The spin of five strongly repelling electrons on an eight-dot piece of the triangular lattice

The dots, with one orbital each, lie on a triangular grid:

   1   2
 3   4   5   6
   7   8

The 13 nearest-neighbour bonds are 1–2, 3–4–5–6, 7–8, 1–3, 1–4, 2–4, 2–5, 3–7, 4–7, 4–8 and 5–8. The Hamiltonian is H = −t Σ hᵢⱼ + U Σ nᵢ↑nᵢ↓, where hᵢⱼ = Σσ (c†ᵢσ cⱼσ + h.c.) hops along a bond. Here t = −1, so energies are in units of |t|.

This finite Hubbard model holds five electrons, and E(S) is its lowest energy with total spin S. Which spin does the ground state have at large U, and from which U on can that be proved?

Each U that suffices for the proof is rounded up, as are bounds marked ≤. Ratios come from the printed numbers.

The one-electron levels are −2.10647, −1.67896, −1.23657, −1, 0.04800, 1, 1.29491 and 3.67909. The fully polarized state fills the lowest five, for an energy of −5.9740 at any U. Let T be the hopping, P project on states with no doubly occupied dot, and Q = 1 − P. At U = ∞ only PTP is left.

S | multiplets in P | in Q | lowest of T | lowest of PTP
1/2 | 280 | 728 | −8.8074 | −5.6408
3/2 | 224 | 280 | −8.1285 | −5.9850
5/2 | 56 | 0 | −5.9740 | −5.9740

The quartet wins at U = ∞, and since that state feels no repulsion, its energy E* ≈ −5.9850 is an upper bound at every U. For another spin, let γ be the height of PTP above E*, and κ the depth of T below E*, so that Q(H − E*)Q ≥ U − κ. With B = QTP, the Schur complement shows that this spin lies above E* once U > κ + ‖B(PTP − E*)⁻¹B†‖, and more crudely once U > κ + ‖B‖²/γ. For S = 1/2 the crude value is about 2.8224 + 24.20/0.3442. Keeping all of QHQ gives the exact U at which the spin passes E*. Each value is rounded up and verified (0.5 s in all), and covers every larger U. S = 5/2 has no states in Q, and stays above E*.

S | κ | γ | ‖B‖² | U that suffices: crude | with the resolvent | with all of QHQ
1/2 | 2.8224 | 0.3442 | 24.20 | 73.2 | 20.5 | 15.2

So the ground state is a quartet for every U ≥ 15.2. The crude test asks for 4.8 times that, and the resolvent for 1.35 times. The quartet's own energy is lower at finite U, and an upper bound found at one U holds for all smaller U. Using it in place of E* extends the proof a step at a time.

from U | E(3/2) ≤ | first other spin to reach it | proved down to U
15.2 | −6.2209 | 1/2 | 8.96
8.96 | −6.4074 | 1/2 | 6.57
6.57 | −6.5646 | 1/2 | 5.25
5.25 | −6.6983 | 1/2 | 4.39
4.39 | −6.8139 | 1/2 | 3.8
3.8 | −6.9107 | 1/2 | 3.37
3.37 | −6.9923 | 1/2 | 3.05
3.05 | −7.0599 | 1/2 | 2.8

Together these prove S = 3/2 for all U ≥ 2.8, where we stop. Uncertified values of E(S) − E*, for the spins that depend on U, are:

U | S = 1/2 | S = 3/2
0.5 | −2.382 | −1.905
1 | −1.989 | −1.694
2 | −1.349 | −1.347
5 | −0.614 | −0.744
10 | −0.178 | −0.375
20 | 0.088 | −0.174
50 | 0.257 | −0.065

Other electron numbers N < 8 go the same way. Near ties at U = ∞ are left undecided.

N | E* | other S | κ | γ | ‖B‖² | U with the resolvent | with all of QHQ
2 | −3.7854 (S = 1) | 0 | 0.4275 | 0.0890 | 16.19 | 16.7 | 12.5
3 | −5.1725 (S = 1/2) | 3/2 | −0.1505 | 0.1505 | 0.00 | 0 | 0
4 | −6.0220 (S = 2) | 0 | 1.5489 | 0.4601 | 23.83 | 11.5 | 6.79
4 | the same | 1 | 1.1065 | 0.2766 | 18.30 | 14.1 | 10.1
6 | −5.098 (S = 1 or 2, within 0.01) | – | – | – | – | – | –
7 | −3.679 (S = 5/2 or 7/2, within 0.01) | – | – | – | – | – | –